An off-centre donor in a parabolic dot and a magnetic field

The confinement has ω_x = 2, ω_y = 2 and ω_z = 2, and B = 1 lies along z. In effective atomic units and without spin, H = ½(p + A)² + 2x² + 2y² + 2(z − 3)² − 1/r, with A = (−½y, ½x, 0). Enclose E, the lowest level with L_z = m = −3, in the 3D continuum.

Bounds, including intermediate ones, are rounded outwards (lower ones down, upper ones up), and each ε up to which W ≥ 0 is proved is rounded down. Gaps and percentages come from the printed numbers.

In this sector H = H₀ − 1/r with H₀ = ½p² + 2.125ρ² + 2z² − 12z + 16.5, where ρ² = x² + y². Its transverse frequency is 2.0616. Its spectrum in the sector starts at E₀ = 4·2.0616 + 0.5·2 − 1.5 ≈ 7.746.

Dropping the harmonic terms leaves the Coulomb level n = 4, so E ≥ −1/32 − 1.5. By the diamagnetic inequality, 0.165(p + A)² − 1/r ≥ −0.5/0.33. The rest of H is at least 6.4975, so E ≥ 4.9823. The tangent 2.125ρ² ≥ 6.1146 − 4.39875/ρ² turns |m| = 3 into 0.45 and n into 1.45, so dropping the well in z, E ≥ 4.3767. Giving 0.04p² to the attraction puts its level n = 4 at −0.03125/0.08. Then H₀ − 0.04p² starts at 9.2462·√0.92 − 1.5 ≥ 7.3686. Together, E ≥ 6.9779. From above, the trial function r³ e^(−λr) with nℓ = 4f has ⟨H⟩ = 0.5λ² − 0.25λ + 16.5 + 47.5/λ², and λ = 3.2 gives E ≤ 25.4587.

To prove E ≥ ε, show that H − ε has no negative eigenvalue. For a share t of the kinetic energy, write H − ε = [t(p² + λ²)/2 − 1/r] + W. The bracket is diagonal in the Sturmians, which are Coulomb functions with the common exponent λ and ⟨1/r⟩ = 1. Its entries are tλn − 1, with n = radial nodes + ℓ + 1, so only the first few are negative. If W ≥ 0, then W ≥ WP(PWP)⁻¹PW for any projector P (Aronszajn), and with P on a few Sturmians that leaves a finite matrix. For one function φ, with w = ⟨s, Wφ⟩ on each Sturmian s, the determinant changes sign, so that one negative eigenvalue is lifted, if ⟨φ, Wφ⟩ + Σw²/(tλn − 1) < 0. Sturmians left out of a table have w = 0.

Take t = 0.06, λ = 3.5 and ε = 7.09. Then H₀ − 0.03p² starts at 9.2462·√0.94 − 1.5 ≥ 7.4645. That is at least ε + tλ²/2 = 7.4575, so W ≥ 0. For the single Sturmian φ with nℓ = 4f,
  Wφ = [13.16/r + 3.285 + 2.125ρ² + 2z² − 12z]φ.
The table has each operator's element between s and φ at λ = 1. By scaling, w is their sum with the weights 3.285/3.5 ≈ 0.93857, 2.125/3.5³ ≈ 0.049563, 2/3.5³ ≈ 0.046647 and −12/3.5² ≈ −0.97959, plus 13.16 for s = φ.
s (nℓ) | overlap | ρ² | z² | z | w | tλn − 1 | w²/(tλn − 1)
4f | 4 | 80 | 10 | 0 | 21.35 | −0.16 | −2849
5f | −√2 | −60√2 | −15√2/2 | 0 | −6.028 | 0.05 | 726.7
5g | 0 | 0 | 0 | 5√2 | −6.927 | 0.05 | 959.7
6f | 0 | 40 | 5 | 0 | 2.216 | 0.26 | 18.89
6g | 0 | 0 | 0 | −√5 | 2.190 | 0.26 | 18.45
6h | 0 | −8√5 | 8√5 | 0 | −0.05216 | 0.26 | 0.010
7f | 0 | −4√30/3 | −√30/6 | 0 | −0.4045 | 0.47 | 0.3481
7h | 0 | 4√15/3 | −4√15/3 | 0 | 0.01506 | 0.47 | 4.8e-4
The last column and ⟨φ, Wφ⟩ = 21.35 add up to −1100 < 0. That lifts the bracket's only negative entry, so E ≥ 7.09.

Now P takes all Sturmians with n ≤ N. The upper bound is Rayleigh–Ritz's in the same shells, with its own λ, and both are checked in interval arithmetic.
N | functions | λ | t | lower | upper | gap/binding | seconds, given λ
4 | 1 | 3.5 | 0.06 | 7.0 | 26 | 61 | 0.02
5 | 3 | 3.5 | 0.05 | 7.2 | 20 | 41 | 0.02
6 | 6 | 3.5 | 0.044 | 7.27 | 16.2 | 29 | 0.01
8 | 15 | 4 | 0.031 | 7.35 | 11.7 | 14 | 0.01
10 | 28 | 4 | 0.027 | 7.40 | 9.4 | 6.5 | 0.01
13 | 55 | 4 | 0.02502 | 7.429 | 7.91 | 1.6 | 0.03
17 | 105 | 5 | 0.01809 | 7.4360 | 7.472 | 0.12 | 0.05
23 | 210 | 6 | 0.01368 | 7.436509 | 7.43667 | 5.2e-4 | 0.4
31 | 406 | 8 | 0.008453 | 7.4365275 | 7.43653152 | 1.3e-5 | 2
39 | 666 | 8 | 0.0084 | 7.43653148155 | 7.43653148195 | 1.3e-9 | 1
With E₀ ≈ 7.746211251235, the binding energy obeys 0.30967976928 ≤ E₀ − E ≤ 0.30967976969, and relative gaps use its lower end. The earlier lower bounds fall short of the best upper one by 2900% (free atom), 793% (diamagnetic inequality), 988% (tangent), 148% (shared kinetic energy) and 112% (one-function projection).

Keeping only the lowest angular momenta, at N = 23 and the same λ, with t searched afresh:
max ℓ | its weight in ψ at N = 39 (uncertified) | lower | upper
3 | 0.0038 | 6.9 | 25
4 | 0.0220 | 7.1 | 20
5 | 0.0619 | 7.17 | 15.9
6 | 0.1148 | 7.26 | 13.2
7 | 0.1585 | 7.31 | 11.4

At N = 23 and λ = 6, a small t leaves more Sturmians with tλn < 1, and a large t makes W ≥ 0 fail sooner:
t | 1/(tλ) | W ≥ 0 is proved up to ε = | lower
0.001 | 167 | 7.7235 | none found
0.003 | 55.6 | 7.6783 | none found
0.008 | 20.8 | 7.5651 | 7.373
0.01368 | 12.2 | 7.436509 | 7.436509
0.027 | 6.17 | 7.1345 | 7.134

The best Ritz function's moments (uncertified), with the first trial's in brackets, are ⟨1/r⟩ ≈ 0.311 (0.800), ⟨ρ²⟩ ≈ 1.93 (1.95), ⟨z²⟩ ≈ 9.12 (0.244) and ⟨z⟩ ≈ 2.98 (0).

Other levels, bounded the same way:
sector | level | lower | upper | level − E ≥ | ≤
m = 0 | 1 | 2.72628 | 2.72629 | −4.71026 | −4.71024
m = −1 | 1 | 4.29710 | 4.29712 | −3.13944 | −3.13941
m = −2 | 1 | 5.86715 | 5.86717 | −1.56939 | −1.56936

The sector's lowest level of H + gz is concave in g, and its slope is the mean ⟨z⟩. So the chords between lower bounds at ±g and E ≤ 7.43653148195 enclose that mean.
g | lower at g | lower at −g | mean ≥ | ≤
4 | 17.31868426157 | −6.49340564000 | 2.4 | 3.5
0.4 | 8.60741449905 | 6.22518548787 | 2.92 | 3.03
0.04 | 7.55544113334 | 7.31721720168 | 2.972 | 2.983